Barta's bound for the XY model on a polyhedron of 18 triangles and 6 quadrilaterals

For 17 spins 1/2, H = Σ (−SᵢˣSⱼˣ − SᵢʸSⱼʸ) over 39 bonds: the path 1–2–…–17, 1–10, 1–12, 2–4, 2–6, 2–8, 2–9, 3–12, 4–6, 4–12, 4–13, 5–13, 6–8, 6–14, 7–15, 8–10, 8–15, 10–15, 10–16, 11–16, 12–16, 13–16, 13–17, 15–17. Bound the lowest energy E with total Sᶻ = 1/2, and the step from E to the lowest energy with Sᶻ = 3/2.

Bounds are rounded outwards (lower ones down, upper ones up) unless marked “about”, and the stars' minima are rounded down. Errors and the step's range come from the printed bounds.

Every exchange element is −1/2, though the graph has odd loops, so E ≥ min Hψ/ψ for any ψ > 0 on the 24,310 configurations with 8 spins down. If a counts antiparallel bonds, ψ = 1 has Hψ/ψ = −0.5a. As a is at most 30 and averages 39×2×8×9/(17×16) = 351/17, −15 ≤ E ≤ −10.323.

Take ψ = tᵃ with t = 1.12. Exchanging an antiparallel bond's spins adds −½t^(the change in a) to the diagonal energy. The worst configuration at 12 of the 21 values of a:
a | configurations | down spins of the worst | Hψ/ψ
30 | 6 | {1,3,4,6,9,11,13,15} | −½(3t⁻¹ + 4t⁻² + 7t⁻³ + 2t⁻⁴ + 10t⁻⁵ + 3t⁻⁶ + t⁻⁷) ≥ −9.884
28 | 45 | {1,3,5,6,8,11,13,15} | −½(2t + t⁻¹ + 6t⁻² + 13t⁻³ + 3t⁻⁴ + 3t⁻⁵) ≥ −10.389
26 | 423 | {2,4,6,8,10,12,13,15} | −½(4t + 10t⁻¹ + 4t⁻² + 8t⁻³) ≥ −11.146
24 | 1621 | {4,6,7,9,10,12,13,16} | −½(2t² + 8t + 2 + 8t⁻¹ + 2t⁻² + 2t⁻³) ≥ −11.815
22 | 3669 | {2,4,7,9,11,12,13,14} | −½(4t³ + 2t² + 6t + 2 + 5t⁻¹ + t⁻² + 2t⁻³) ≥ −11.767
21 | 3984 | {4,5,7,9,10,12,13,16} | −½(t⁵ + t⁴ + 3t³ + 2t² + 5t + 2 + 6t⁻¹ + t⁻³) ≥ −11.865
20 | 3381 | {4,6,7,9,11,12,13,14} | −½(t⁵ + 4t³ + 5t² + 5t + 5t⁻¹) ≥ −11.860
18 | 1974 | {4,5,7,9,11,12,13,16} | −½(2t⁵ + 2t⁴ + 4t³ + 2t² + 6t + 2t⁻¹) ≥ −11.653
16 | 726 | {2,4,5,6,9,11,13,14} | −½(t⁷ + t⁵ + 3t⁴ + 4t³ + 2t² + 4t + t⁻¹) ≥ −11.098
14 | 264 | {1,2,5,6,8,9,10,11} | −½(3t⁶ + 3t⁵ + t⁴ + 4t³ + t² + 2t) ≥ −10.949
12 | 78 | {1,2,5…10} | −½(t⁷ + 2t⁶ + 3t⁵ + 2t⁴ + 2t³ + t² + t) ≥ −9.889
10 | 3 | {2…9} | −½(2t⁷ + 4t⁶ + 4t⁵) ≥ −9.684
The other values of a give at least −11.802, so E ≥ −11.865. Raising t worsens the row a = 21, and lowering it a = 24. Numerically, those values of a hold 15% and 12% of the true state's weight.

For comparison, a star of d bonds with Sᶻ = m has its lowest level at −Δ/4 − ½√((d+1)²/4 + (Δ² − 1)m²) if |m| ≤ (d − 1)/2, where Δ = 0 is the zz coupling. Its polarized states, at Δd/4, lie higher. H is half the sum of the stars of 3 and 6 bonds around every site, with the minima −4/4 and −½√(3.5² − 1×0.5²), so E ≥ ½(−8×1 − 9×1.733) = −11.7985.

The eigenvector certifies −10.76864 ≤ E ≤ −10.76863. Barta's and Rayleigh's bounds, each optimized, with parameters counted after symmetry and errors relative to that upper end:
  tᵃ (1 parameter): −11.816 (9.7%) and −10.718 (0.47%)
  a factor per bond and site (8 parameters, 0.2 s): −11.413 (6.0%) and −10.733 (0.33%)
  + pairs at distance 2 (18 parameters, 0.5 s): −10.964 (1.8%) and −10.7665 (0.020%)
  + all pairs (20 parameters, 0.3 s): −10.925 (1.5%) and −10.76766 (0.0090%)
Rayleigh's best t is about 1.118, and at its unrounded value Barta's bound is about −11.84.

With 7 spins down, such functions give [−10.683, −10.4995]. So by them alone the step lies between −10.683 + 10.76766 = 0.08466 and −10.4995 + 10.925 = 0.4255. That sector's eigenvector certifies [−10.50088, −10.50087], and the two eigenvectors narrow the difference to [0.26775, 0.26777].